Certified bond orders and spin densities of a C₈H₈ dianion with one triangle in the Pariser–Parr–Pople model

The neutral parent is C₈H₈, with the SMILES C=CC=CC=C1C=C1. Its eight carbons, numbered in that order, have one π orbital each, and the eight bonds are 1–2–…–8 and 6–8. The Hamiltonian is H = −Σ tᵢⱼhᵢⱼ + U Σ nᵢ↑nᵢ↓ + Σ Vᵢⱼ(nᵢ − 1)(nⱼ − 1), where hᵢⱼ = Σσ (c†ᵢσ cⱼσ + h.c.) hops along a bond. The hopping tᵢⱼ is 2.2 eV on 2–3, 4–5, 6–7 and 6–8, and 2.6 eV on the other bonds, with U = 11.13 eV. The geometry is idealized as flat, with bonds of 1.4 Å, regular rings, radial bonds from the rings and 120° angles in the chains; 1–2–3–4, 2–3–4–5, 3–4–5–6 and 4–5–6–8 are trans. The last sum has each pair of atoms once. At r Å apart, Vᵢⱼ is the Mataga–Nishimoto form U/(1 + Ur/14.4) rounded to 0.01 eV, which at the shortest distances gives 5.35 eV at 1.40 Å, 3.87 eV at 2.425 Å and 3.60 eV at 2.705 Å.

Consider the lowest state of this finite lattice model with 10 π electrons and total spin S = Sᶻ = 1, or the equal mixture if there are several. We bound its expectation values of 12 local operators X, such as h₅₆, Sᶻ₇, n₆↑n₆↓ and S₅·S₆. A bond's order is ⟨hᵢⱼ⟩/2.

Bounds are rounded outwards (lower ones down, upper ones up). Ratios and percentages come from the printed numbers.

The Hückel levels are −5.295, −4.056, −2.447, −0.546, 1.811, 2.600, 3.456 and 4.477 eV, so 10 free electrons close a shell below a gap of 0.789 eV. Atom by atom, the frontier orbitals are (0.51, −0.36, −0.31, 0.52, −0.06, −0.40, 0.20, 0.20) at 1.811 eV and (0, 0, 0, 0, 0, 0, 0.71, −0.71) at 2.600 eV. A Lanczos vector of spin 1 over 1960 determinants shows that the lowest triplet has ⟨H⟩ ≤ 8.5725 eV, against 9.4910 eV for the best determinant found, a correlation energy of 0.9185 eV. So that triplet's ⟨X⟩ lies between the least and greatest values over all moments that obey its ceiling on ⟨H⟩, make ⟨A†B⟩ a positive semidefinite matrix, and have ⟨A†Z⟩ = 0 for Z = Σnᵢ − 10 and the total Sᶻ − 1 and S⁺. A and B run over 1, cᵢσ, nᵢ, nᵢ↑nᵢ↓, cᵢ↑cᵢ↓ and the spins Sᵢ and the families below, together with adjoints, spin-rotated images and i ↔ j.

level | added | moments | ⟨H⟩ ≥ | room under the ceiling | room/correlation energy | seconds for all X
1 | nᵢ↓cᵢ↑ on the 8 atoms | 556 | 6.6286 | 1.9439 | 212% | 9.5
2 | c†ᵢσ cⱼσ′ and cᵢσ cⱼσ′ on the 8 bonds | 1426 | 8.0820 | 0.4905 | 53% | 96
3 | Sᶻᵢcⱼ↑ + S⁻ᵢcⱼ↓ on the 8 bonds | 1962 | 8.2092 | 0.3633 | 40% | 160
4 | stationarity conditions, ⟨[H, A†B]⟩ = 0, true of any eigenstate, for A and B of the form cᵢ↑ or nᵢ↓cᵢ↑ | 2170 | 8.2107 | 0.3618 | 39% | 240

Each end of each interval on ⟨X⟩ has its own verified certificate.

X | free electrons | level 1 | level 2 | level 3 | level 4 | trial state
h₁₂ | 1.418 | [0.15, 1.90] | [0.78, 1.61] | [0.846, 1.555] | [0.890, 1.472] | 1.225
h₂₃ | 1.096 | [−0.25, 1.80] | [0.54, 1.48] | [0.636, 1.431] | [0.668, 1.394] | 1.083
h₃₄ | 1.254 | [−0.01, 1.92] | [0.62, 1.66] | [0.696, 1.602] | [0.737, 1.557] | 1.202
h₅₆ | 1.441 | [0.04, 1.93] | [0.68, 1.70] | [0.798, 1.657] | [0.847, 1.597] | 1.367
h₆₇ | 0.731 | [−0.65, 1.66] | [0.06, 1.21] | [0.157, 1.145] | [0.303, 0.992] | 0.699
h₅₆ − h₆₇ | 0.710 | [−1.10, 2.09] | [−0.19, 1.39] | [−0.066, 1.286] | [0.075, 1.085] | 0.668
Sᶻ₅ | 0.002 | [−0.30, 0.45] | [−0.22, 0.22] | [−0.205, 0.175] | [−0.170, 0.130] | −0.076
Sᶻ₇ | 0.270 | [−0.30, 0.50] | [0.01, 0.44] | [0.050, 0.418] | [0.099, 0.360] | 0.289
n₁↑n₁↓ | 0.447 | [0.00, 0.96] | [0.13, 0.74] | [0.171, 0.694] | [0.245, 0.587] | 0.435
n₆↑n₆↓ | 0.248 | [0.00, 0.75] | [0.05, 0.45] | [0.076, 0.402] | [0.119, 0.337] | 0.213
S₅·S₆ | −0.194 | [−0.70, 0.70] | [−0.50, −0.02] | [−0.469, −0.077] | [−0.448, −0.085] | −0.298
S₇·S₈ | 0.050 | [−0.69, 0.69] | [−0.19, 0.14] | [−0.130, 0.128] | [−0.127, 0.106] | 0.066

Level 4 proves that bond 5–6 has a higher order than 6–7. No level proves that the interaction lowers ⟨n₆↑n₆↓⟩, that the interaction lowers ⟨S₅·S₆⟩ or that the spin density on atom 5 is negative, as in the trial state. Subtracting level 4's intervals of h₅₆ and h₆₇ would give [−0.145, 1.294], 1.42 times as wide as bounding the difference itself. Stationarity narrows the intervals by 7% for S₅·S₆ up to 35% for n₁↑n₁↓.

A worse trial state raises the ceiling. At level 3 the interval for h₆₇ then grows like this:

ceiling raised by | room | interval | width/√room
0 | 0.3633 | [0.157, 1.145] | 1.6
0.4 | 0.7633 | [−0.100, 1.325] | 1.6
1 | 1.3633 | [−0.389, 1.510] | 1.6
5 | 5.3633 | [−1.399, 1.986] | 1.5

From the first row to the third, the width goes as the room to the power 0.49, near the ½ expected if the least energy at fixed ⟨X⟩ is quadratic in ⟨X⟩.